Necessary and sufficient conditions for the well e^(−r) + 4e^(−2r) to bind

In the continuum in three dimensions, H = −∇² − g v(r) (ħ = 1, mass ½), with v(r) = e^(−r) + 4e^(−2r). For angular momenta ℓ = 0, 1, 2, 3, 6, 7 and 10, bound the coupling at which the first bound state appears.

Bounds and their coefficients are rounded outwards (lower bounds down, sufficient couplings up). The table of lower bounds and the errors come from the printed numbers.

With t = ln r and λ = ℓ + ½, a sector binds exactly when some w(t), which stands for √r times the radial function, has ∫(w′² + λ²w²) dt < g∫q w² dt, where q = r²v. Hölder's inequality and the sharp Sobolev inequality on the line then require g^p I(p) ≥ C(2λ)^(2p−1), with I(p) = ∫q^p dt and C = p^p Γ(p)²/((p − 1)^(p−1) Γ(2p)) (Glaser–Martin–Grosse–Thirring). p = 1 is Bargmann's condition.

I(1) = ∫ [r e^(−r) + 4r e^(−2r)] dr = 1 + 1 = 2, so g ≥ λ
I(5/4) = ∫ r^(3/2) (e^(−r) + 4e^(−2r))^(5/4) dr ≈ 1.76255, so g ≥ 1.6385λ^(6/5)
I(3/2) = ∫ r²(e^(−r) + 4e^(−2r))^(3/2) dr ≈ 1.587885, so g ≥ 1.8762λ^(4/3)
I(2) = ∫ [r³e^(−2r) + 8r³e^(−3r) + 16r³e^(−4r)] dr = 3/8 + 16/27 + 3/8 = 145/108 ≈ 1.34259, so g ≥ 1.9930λ^(3/2)
I(3) = ∫ [r⁵e^(−3r) + 12r⁵e^(−4r) + 48r⁵e^(−5r) + 64r⁵e^(−6r)] dr = 40/243 + 45/128 + 1152/3125 + 40/243 ≈ 1.04942, so g ≥ 1.9001λ^(5/3)
I(4) = ∫ [r⁷e^(−4r) + 16r⁷e^(−5r) + 96r⁷e^(−6r) + 256r⁷e^(−7r) + 256r⁷e^(−8r)] dr = 315/4096 + 16128/78125 + 70/243 + 184320/823543 + 315/4096 ≈ 0.872126, so g ≥ 1.7755λ^(7/4)
I(6) = ∫ [r¹¹e^(−6r) + 24r¹¹e^(−7r) + 240r¹¹e^(−8r) + 1280r¹¹e^(−9r) + 3840r¹¹e^(−10r) + 6144r¹¹e^(−11r) + 4096r¹¹e^(−12r)] dr ≈ 0.657628, so g ≥ 1.5999λ^(11/6)
p → ∞ is Hardy's bound. q peaks at r ≈ 1.32, where dq/dr = −r(r − 2)e^(−r) − 8r(r − 1)e^(−2r) vanishes, and q ≤ 0.96282 gives g ≥ 1.0386λ².

The resulting lower bounds on g are:
ℓ | p = 1 | 5/4 | 3/2 | 2 | 3 | 4 | 6 | ∞
0 | 0.500 | 0.713 | 0.7445 | 0.704 | 0.598 | 0.527 | 0.448 | 0.259
1 | 1.50 | 2.66 | 3.22 | 3.66 | 3.734 | 3.60 | 3.36 | 2.33
2 | 2.50 | 4.92 | 6.36 | 7.87 | 8.750 | 8.825 | 8.58 | 6.49
3 | 3.50 | 7.36 | 9.97 | 13.0 | 15.33 | 15.901 | 15.905 | 12.7
6 | 6.50 | 15.4 | 22.7 | 33.0 | 43.0 | 46.9 | 49.48 | 43.8
7 | 7.50 | 18.3 | 27.5 | 40.9 | 54.6 | 60.3 | 64.3 | 58.4
10 | 10.5 | 27.5 | 43.1 | 67.8 | 95.6 | 108 | 119.1 | 114.5

As v never rises, the s wave also needs √g ∫√v dr ≥ π/2 (Calogero–Cohn), and ∫√v dr ≈ 2.95789 gives g ≥ 0.282. Martin's s-wave condition is g² ∫v dr ∫r²v dr ≥ 1. Here ∫v dr = 1 + 2 = 3 and ∫r²v dr = 2 + 1 = 3, so g ≥ 0.333.

Any trial w gives a sufficient coupling, the left side's integral over the right's. Calogero's has a kink at r = R, and the Sobolev optimizers are smooth.
ℓ = 0: √min(r/R, R/r) with R = 1.2 gives 1/1.1386, or 0.879. √sech(ln(r/1.2)) gives (3π/8)/1.57609, or 0.74749.
ℓ = 1: min(r/R, R/r)^(3/2) with R = 1.3 gives 3/0.56490, or 5.32. sech²(3 ln(r/1.2)/4) gives (24/5)/1.26900, or 3.783.
ℓ = 2: min(r/R, R/r)^(5/2) with R = 1.3 gives 5/0.36475, or 13.71. sech³(5 ln(r/1.3)/6) gives (64/7)/1.03252, or 8.855.
ℓ = 3: min(r/R, R/r)^(7/2) with R = 1.3 gives 7/0.26708, or 26.3. sech³(7 ln(r/1.3)/6) gives (64/5)/0.796978, or 16.061.
ℓ = 6: min(r/R, R/r)^(13/2) with R = 1.3 gives 13/0.14678, or 88.6. sech⁸(13 ln(r/1.3)/16) gives (32768/935)/0.701773, or 49.940.
ℓ = 7: min(r/R, R/r)^(15/2) with R = 1.3 gives 15/0.12749, or 117.7. sech⁸(15 ln(r/1.3)/16) gives (98304/2431)/0.618533, or 65.3768.
ℓ = 10: min(r/R, R/r)^(21/2) with R = 1.2 gives 21/0.090770, or 232. sech⁸(21 ln(r/1.3)/16) gives (688128/12155)/0.453506, or 124.84.

A validated node count gives the true thresholds, and relative errors are measured from the middle of its interval. The table has them for the better upper bound and for the best finite p above. Its last columns share out the latter's loss, unless that is negligible, between the two inequalities, in the true state (uncertified).
ℓ | between | upper bound's error | p | its error | Hölder's share | Sobolev's
0 | 0.747044 and 0.747045 | 0.060% | 3/2 | 0.34% | 86% | 14%
1 | 3.7624 and 3.7625 | 0.55% | 3 | 0.76% | 63% | 37%
2 | 8.8407 and 8.8408 | 0.16% | 4 | 0.18% | 64% | 36%
3 | 15.9929 and 15.9930 | 0.43% | 6 | 0.55% | 55% | 45%
6 | 49.9094 and 49.9095 | 0.061% | 6 | 0.86% | 53% | 47%
7 | 65.36921 and 65.36922 | 0.012% | 6 | 1.6% | 53% | 47%
10 | 124.211 and 124.212 | 0.51% | 6 | 4.1% | 52% | 48%